Lower bounds from spin-reflection positivity for a 12-site piece of the triangular lattice in the attractive Hubbard model

The sites, with one orbital each, lie on a triangular grid:

         1
   2   3   4   5
 6   7   8   9  10
  11          12

The 21 nearest-neighbour bonds are 2–3–4–5, 6–7–8–9–10, 1–3, 1–4, 2–6, 2–7, 3–7, 3–8, 4–8, 4–9, 5–9, 5–10, 6–11, 7–11, 9–12 and 10–12. The Hamiltonian is H = −t Σ hᵢⱼ + U Σ nᵢ↑nᵢ↓, where hᵢⱼ = Σσ (c†ᵢσ cⱼσ + h.c.) hops along a bond. Here t = −1 and U = −4, so energies are in units of |t|.

E(N) is the lowest energy of this finite lattice model with N electrons. We certify E(6) and its even neighbours.

Bounds are rounded outwards (lower ones down, upper ones up), unless marked ≈. Differences and percentages come from the printed numbers, and errors marked < are rounded up.

Every multiplet of 6 electrons has a state with three of each spin. Its amplitudes form a 220×220 matrix W, indexed by the up and down occupations a and b. H acts as L(W) = TW + WT + D∘W, where T is the one-body operator for three spinless fermions, ∘ multiplies entries and D(a, b) = −4a·b. So D is minus a Gram matrix.

Replacing a Hermitian W by |W| can't raise that term and changes no other, so some lowest state has W₀ ⪰ 0 (Lieb). If W ≻ 0 and L(W) ⪰ eW, then E(6) tr(W₀W) = tr(W₀L(W)) ≥ e tr(W₀W). This matrix form of Barta's bound needs only 220×220 factorizations for 48,400 amplitudes. The one-electron levels are −2.130, −2, −1.605, −1.546, −1.243, −0.647, 0, 0.350, 0.352, 1.723, 2.841 and 3.905. W = 1 has L(W) = 2T − 12, so the lowest three give e ≈ 2×(−5.735) − 12 = −23.470. The best determinant found gives −17.10370 and a converged Lanczos vector −18.04353. Errors below are measured from the latter, as shares of the correlation energy between the two, 0.93983.

The matrix exp(−βT) is a number-projected BCS state, and multiplying its entries by exp(−gD), a Gutzwiller factor, keeps it positive. With tr W² = 1 and δ = 10⁻⁷ added to the diagonal, the largest e and the Rayleigh quotient bracket E(6) (a dash is below −100):

β | g = 0 | g = 0.05 | g = 0.1 | g = 0.2 | g = 0.3
0.3 | [−19.5, −17.0] | [−19.9, −16.7] | [−20.4, −16.2] | [−21.1, −15.2] | [−21.8, −14.3]
0.5 | [−61, −17.36] | [−20.1, −17.44] | [−19.3, −17.22] | [−20.2, −16.3] | [−21.0, −15.2]
0.7 | [–, −17.23] | [−31, −17.59] | [−18.77, −17.60] | [−19.6, −16.9] | [−20.5, −15.8]
1.5 | [–, −16.4] | [−48, −17.23] | [−26.5, −17.65] | [−19.8, −17.55] | [−19.9, −16.6]
3 | [–, −15.9] | [−61, −16.7] | [−35, −17.28] | [−29, −17.52] | [−25.4, −16.8]
10 | [–, −15.5] | [−96, −16.3] | [−66, −16.9] | [−48, −17.32] | [−44, −16.8]

The best lower bound here, at β = 0.7 and g = 0.1, errs by 77%, and the best upper bound, at β = 1.5 and g = 0.1, by 42%. The latter state's own lower bound is worse than that of W = 1. Lanczos vectors grown from W = 1 needn't be positive, so δ is tuned for their lower bounds.

steps | least eigenvalue of W | δ | E(6) ≥ | error | E(6) ≤ | error
4 | −0.02 | 0.1 | −20.26 | 236% | −17.276 | 82%
8 | −0.004 | 0.03 | −19.13 | 116% | −17.881 | 17%
12 | −0.002 | 0.03 | −19.77 | 184% | −18.008 | 3.8%
16 | −2×10⁻⁴ | 0.003 | −18.87 | 88% | −18.0375 | 0.64%
24 | 2×10⁻⁴ | 0.001 | −18.29 | 26% | −18.04342 | 0.012%
32 | 3×10⁻⁴ | 10⁻⁴ | −18.065 | 2.3% | −18.04353 | <0.002%

After 96 Lanczos steps, W's eigenvalues begin 0.654, 0.397, 0.266, 0.252 and 0.197. With δ = 10⁻⁷ it proves −18.04355 ≤ E(6) ≤ −18.04353, in 0.3 s. Other sectors go the same way.

N | size of W | free electrons | E(N) ≥ | E(N) ≤ | E(N) − E(N − 2)
2 | 12 | −4.260 | −6.1949 | −6.1948 | –
4 | 66 | −8.260 | −12.2427 | −12.2426 | [−6.0479, −6.0477]
6 | 220 | −11.470 | −18.0436 | −18.0435 | [−5.8010, −5.8008]
8 | 495 | −14.562 | −23.6112 | −23.6111 | [−5.5677, −5.5675]
10 | 792 | −17.048 | −28.8649 | −28.8648 | [−5.2538, −5.2536]

So at N = 6 the next pair costs 0.2331 to 0.2335 more than the last, against 0.118 for free electrons.